Replacing the long-range repulsion in a C₁₂H₁₂ non-Kekulé diradical with one hexagon by a short-range lower bound

The molecule is C₁₂H₁₂, with the SMILES [CH2]C(=C)C=Cc1ccccc1[CH2]. Its 12 carbons, numbered in that order, have one π orbital each, and the 12 bonds are 1–2–3, 4–5–…–12, 2–4 and 6–11. The Hamiltonian is H = −t Σ hᵢⱼ + U Σ nᵢ↑nᵢ↓ + Σ Vᵢⱼ(nᵢ − 1)(nⱼ − 1), where hᵢⱼ = Σσ (c†ᵢσ cⱼσ + h.c.) hops along a bond. Here t = 2.4 eV and U = 8 eV. The geometry is idealized as flat, with bonds of 1.4 Å, regular rings, radial bonds from the rings and 120° angles in the chains; 1–2–4–5, 2–4–5–6 and 4–5–6–11 are trans. The last sum has each pair of atoms once. At r Å apart, Vᵢⱼ is the screened form U/(2√(1 + 0.6117r²)) rounded to 0.01 eV, which at the shortest distances gives 2.70 eV at 1.40 Å, 1.87 eV at 2.42 Å and 1.66 eV at 2.80 Å.

E₀ is the lowest energy of this finite Pariser–Parr–Pople model with 12 π electrons. How much of the repulsion can a short-range model keep, while staying below it as an operator?

Bounds are rounded outwards (lower ones down, upper ones up), and the uniform repulsion W is rounded down. Errors come from the printed numbers.

Up to one-body terms the repulsion is ½Σᵢⱼ Vᵢⱼnᵢnⱼ, with Vᵢᵢ = U. Some of its rows are:
atom 1: 8.00, 2.70, 1.87, 1.87, 1.31, 1.02, 0.98, 0.78, 0.68, 0.69, 0.82, 0.78
atom 2: 2.70, 8.00, 2.70, 2.70, 1.87, 1.31, 1.16, 0.89, 0.78, 0.82, 1.02, 0.98
atom 3: 1.87, 2.70, 8.00, 1.87, 1.66, 1.16, 0.98, 0.78, 0.72, 0.78, 0.98, 1.02
atom 4: 1.87, 2.70, 1.87, 8.00, 2.70, 1.87, 1.66, 1.16, 0.98, 1.02, 1.31, 1.16
atom 5: 1.31, 1.87, 1.66, 2.70, 8.00, 2.70, 1.87, 1.31, 1.16, 1.31, 1.87, 1.66
atom 6: 1.02, 1.31, 1.16, 1.87, 2.70, 8.00, 2.70, 1.87, 1.66, 1.87, 2.70, 1.87

Put xᵢ = nᵢ − 1, so that Σxᵢ = 0; all eigenvalues below are on such neutral vectors. If V − W is positive semidefinite on them, dropping ½x·(V − W)x can only lower the energy. This is Onsager's argument, and it leaves the repulsion W and a one-body potential. The simpler model's ground state, tried in the full H, also gives an upper bound. A uniform on-site W can be as large as V's least eigenvalue, 4.598 eV, whose charge pattern is (0.02, −0.13, 0.06, 0.19, −0.30, 0.54, −0.35, 0.26, −0.25, 0.28, −0.47, 0.15). With W = 4.59 eV, the dropped term's mean in H's numerical ground state is spread over V's eigenvectors as follows.

eigenvalue v | ⟨x²⟩ along it | ½(v − 4.59)⟨x²⟩
4.598 | 0.6078 | 0.002
4.754 | 0.5259 | 0.043
4.907 | 0.4948 | 0.078
5.002 | 0.4785 | 0.099
5.335 | 0.4326 | 0.161
5.756 | 0.2860 | 0.167
6.119 | 0.2210 | 0.169
6.245 | 0.2070 | 0.171
7.775 | 0.1471 | 0.234
8.188 | 0.1520 | 0.273
11.981 | 0.0384 | 0.142

A small semidefinite program then chooses, for each of three ranges, a W that is positive semidefinite on neutral vectors and makes that mean nearly least, and V − W ⪰ 0 is checked exactly after rounding. The longest-ranged W is not shown. The table has each entry where some W isn't 0.

atom or pair | V | W on-site | W up to one bond
1 | 8.00 | 6.01 | 5.78
2 | 8.00 | 4.21 | 5.64
3 | 8.00 | 5.78 | 6.02
4 | 8.00 | 4.99 | 5.48
5 | 8.00 | 4.50 | 5.32
6 | 8.00 | 4.52 | 5.49
7 | 8.00 | 4.52 | 5.71
8 | 8.00 | 4.91 | 5.80
9 | 8.00 | 4.35 | 5.85
10 | 8.00 | 5.17 | 5.66
11 | 8.00 | 4.06 | 5.35
12 | 8.00 | 5.88 | 5.81
1–2 | 2.70 | 0 | 0.58
2–3 | 2.70 | 0 | 0.61
2–4 | 2.70 | 0 | 0.51
4–5 | 2.70 | 0 | 0.40
5–6 | 2.70 | 0 | 0.44
6–7 | 2.70 | 0 | 0.53
6–11 | 2.70 | 0 | 0.51
7–8 | 2.70 | 0 | 0.69
8–9 | 2.70 | 0 | 0.70
9–10 | 2.70 | 0 | 0.70
10–11 | 2.70 | 0 | 0.50
11–12 | 2.70 | 0 | 0.43

Each interacting model's energy is certified by Barta's inequality in Lieb's cone of spin-reflection-positive states, in about 5.1 s. The best determinant found, with Sᶻ = 1, gives −20.374 eV, which is 1.791 eV above the last row's upper bound. Errors are measured from that bound, as shares of this correlation energy.

W | largest eigenvalue of V − W | dropped term's mean in H's state | Σ⟨nᵢ↑nᵢ↓⟩ in the simpler model | E₀ ≥ | E₀ ≤ | lower bound's error
none (Hartree) | 11.98 | 9.782 | degenerate | −34.730 | – | 702%
uniform on-site | 7.39 | 1.539 | 1.96 | −23.828 | −22.029 | 93%
on-site | 7.07 | 1.214 | 1.91 | −23.470 | −22.066 | 73%
up to one bond | 5.23 | 0.528 | 1.85 | −22.715 | −22.142 | 31%
up to two bonds | 2.73 | 0.252 | 1.82 | −22.425 | −22.158 | 15%
all of V | 0.00 | 0.000 | 1.80 | −22.166 | −22.165 | –

Cutting V off in the fluctuations x, while keeping the one-body potential, isn't safe. Taking U alone or U and the bonds' Vᵢⱼ as W leaves least eigenvalues of −3.40 and −3.95 eV in V − W, and gives energies of about −18.129 and −21.945 eV, both above E₀.